The dipole moment μ_y of aminoacetonitrile from energy bounds alone

Aminoacetonitrile, C₂H₄N₂, has the SMILES NCC#N, whose order numbers its heavy atoms. The conformer taken has these (x, y, z) in Å and their images under x → −x: N1 (0, −0.54, 1.09), C2 (0, 0.55, 0.12), C3 (0, 0.13, −1.30), N4 (0, −0.26, −2.40), H on N1 (0.82, −1.13, 0.95), H on C2 (−0.88, 1.18, 0.29). Ĥ is the Coulomb Hamiltonian of 22 electrons (8 more are frozen) in 13 orbitals: 5a′² 6a′² 7a′² 8a′² 1a″² 9a′² 2a″² 10a′² 11a′² 3a″² 12a′² of Hartree–Fock (RHF) in cc-pVDZ, and the lowest 2 of the 9 virtual combinations closest to the STO-3G space. Its rounded integrals define a finite-basis problem, not the continuum one. Energies are in mEh, with totals counted from E(RHF) = −186.961 Eh. The Fock levels are 5a′ −1231 (26% on N4), 6a′ −1199, 7a′ −976 (35% on C2), 8a′ −719 (38% on C2), 1a″ −706, 9a′ −620 (37% on C2), 2a″ −579 (43% on H), 10a′ −561 (86% on N4), 11a′ −471 (41% on N4), 3a″ −457 (51% on N4), 12a′ −431 (73% on N1), 13a′ 292 (45% on C3) and 4a″ 304 (49% on C3). Percentages are uncertified weights of orbitals on atoms (all H together) and, below, of vectors in excitations i → a of the RHF determinant (only the largest are listed).

ψ is the lowest of 1226 ¹A′ states (in Cs), and A is the dipole moment μ_y, Σqy over all charges q, about the centre of nuclear charge (in D). Operators are projected on these states. Enclose ⟨A⟩ in ψ from the concavity of the lowest energy of Ĥ + λA, using a sharp floor under the second level and these trial states, found anew at each λ in fixed orbitals: Ritz vectors in the Hartree–Fock determinant's Krylov spaces. Bounds are rounded outwards. Widths are taken from the printed bounds; other table entries, intermediate steps and diagnostics use unrounded values.

As exceptions, the worked example's bounds on ⟨A⟩, its δ, each λ* and ratios quoted in the text come from the printed numbers. The Ritz bound U is rounded up, and Temple's L down.

Shell by shell, RHF gives −0.666 (frozen electrons) + 2×0.589 (5a′) + 2×1.082 (6a′) − 2×1.393 (7a′) − 2×1.460 (8a′) + 2×0.681 (1a″) − 2×0.522 (9a′) − 2×0.905 (2a″) + 2×1.279 (10a′) − 2×0.164 (11a′) − 2×0.296 (3a″) + 2×1.654 (12a′) ≈ 0.4. A's spectrum lies between A₋ = −17.2 and A₊ = 19.1. With ψ as a trial state, the lowest ¹A′ level of Ĥ + λ(A − 0.4) obeys E₀(λ) ≤ E₀(0) + λ(⟨A⟩ − 0.4). So ⟨A⟩ is enclosed by a Ritz bound U ≥ E₀(0) and Temple's L = E − σ²/(β − E) ≤ E₀(±λ), where E and σ are a trial state's mean energy and spread. β is the second level (at λ = 0, 46% 3a″ → 4a″) rounded down, and is proved by an untimed Cholesky factorization after lifting the lowest state. λ is in mEh per D.

Krylov 4 (4 functions) has U = −73.853. At λ = 10, L = −75.7956 − 21.504²/(312 + 75.7956) ≈ −76.989, so ⟨A⟩ ≥ 0.4 + (−76.989 + 73.853)/10 ≈ 0.08. At λ = −10, L = −74.5779 − 19.101²/(318 + 74.5779) ≈ −75.508, so ⟨A⟩ ≤ 0.4 + (−73.853 + 75.508)/10 ≈ 0.57.
λ | E | σ | β | L | ⟨A⟩
−50 | −105.811 | 51.9 | 285 | −112.706 | ≤ 1.18
−20 | −78.027 | 25.0 | 316 | −79.613 | ≤ 0.69
−10 | −74.578 | 19.1 | 318 | −75.508 | ≤ 0.57
−5 | −73.880 | 17.8 | 318 | −74.689 | ≤ 0.57
−2 | −73.784 | 17.7 | 317 | −74.582 | ≤ 0.77
0 | −73.853 | 17.8 | 317 | −74.668 | –
2 | −74.029 | 18.2 | 316 | −74.881 | ≥ −0.12
5 | −74.492 | 19.2 | 315 | −75.436 | ≥ 0.08
10 | −75.796 | 21.5 | 312 | −76.989 | ≥ 0.08
20 | −80.405 | 27.9 | 303 | −82.436 | ≥ −0.03
50 | −110.046 | 50.3 | 258 | −116.913 | ≥ −0.47

Summed over excited states, the uncertified curvature −E₀″(0) is χ = 2×1.34²/525 (58% 12a′ → 13a′) + 2×1.72²/641 (29% 3a″ → 4a″) + 2×1.10²/700 (51% 8a′ → 13a′) + 2×1.13²/733 (35% 9a′ → 13a′) + … ≈ 0.0284. If the uncertainty δ = U − L(0) = 0.815 and χ stayed constant, ±λ would give a width of 2δ/λ + χλ, which is least, 0.43, at λ* = √(1.630/0.0284) ≈ 7.6. Of the actual 0.49, rounding aside, about 59% comes from curvature, 30% from the errors of L and the rest from the error of U. Upper bounds E cannot replace L: doing so at λ = ±0.1 would claim [0.3375, 0.3401], and miss the true 0.3352.

For each trial space, trying round λ in a range set by λ*, the excitation gap and A's spread, and with the width in units of 0.0905, the distance from RHF's 0.4257 to the uncertified true 0.3352:
trial | dimension | ms each | δ | λ* | best λ tried | lower | upper | width
RHF | 1 | <0.1 | 320 | 150 | ±50 | −10 | 10 | 220
Krylov 2 | 2 | 4 | 28 | 44 | ±50 | −1.4 | 2.1 | 39
Krylov 4 | 4 | 8 | 0.81 | 7.6 | ±10 | 0.08 | 0.57 | 5.4
Krylov 6 | 6 | 12 | 0.13 | 3.0 | ±2 | 0.24 | 0.43 | 2.1
Krylov 8 | 8 | 16 | 0.0082 | 0.76 | ±1 | 0.312 | 0.358 | 0.51
Krylov 12 | 12 | 24 | 0.00017 | 0.11 | ±0.1 | 0.3320 | 0.3383 | 0.070

From Krylov 4 to Krylov 12, δ shrinks 4800-fold and the width 78-fold. The RHF value, 0.42571, is first excluded by Krylov 8, and Krylov 12 proves that correlation in this space lowers ⟨A⟩ by 0.0874 to 0.0938 D. ⟨A⟩ is positive, as Krylov 4 is the first to prove. Of the uncertified shift, −0.0905, changes of occupation (chiefly 11a′ −0.039, 3a″ −0.048, 12a′ −0.011, 13a′ +0.057 and 4a″ +0.058) supply −0.0312. The other −0.0593 is off-diagonal, A_pq times the density matrix, with its largest terms from 3a″–4a″ (2×1.22×(−0.0123) ≈ −0.030), 2a″–3a″ (2×0.908×(−0.0149) ≈ −0.027) and 1a″–3a″ (2×1.19×(−0.00597) ≈ −0.014).

Varying C3–N4 (moving its two sides rigidly), with new orbitals but λ kept near its best value above, Krylov 12 gives:
C3–N4 | RHF value | β − U | δ | λ | lower | upper
1.00 Å | 0.346 | 519 | 1.4×10⁻⁵ | ±0.05 | 0.2789 | 0.2810
1.17 Å | 0.426 | 391 | 0.00017 | ±0.1 | 0.3320 | 0.3383
1.30 Å | 0.484 | 314 | 0.0015 | ±0.2 | 0.346 | 0.368
1.40 Å | 0.527 | 269 | 0.0077 | ±0.5 | 0.330 | 0.379

So ⟨A⟩ rises at each step up to 1.30 Å.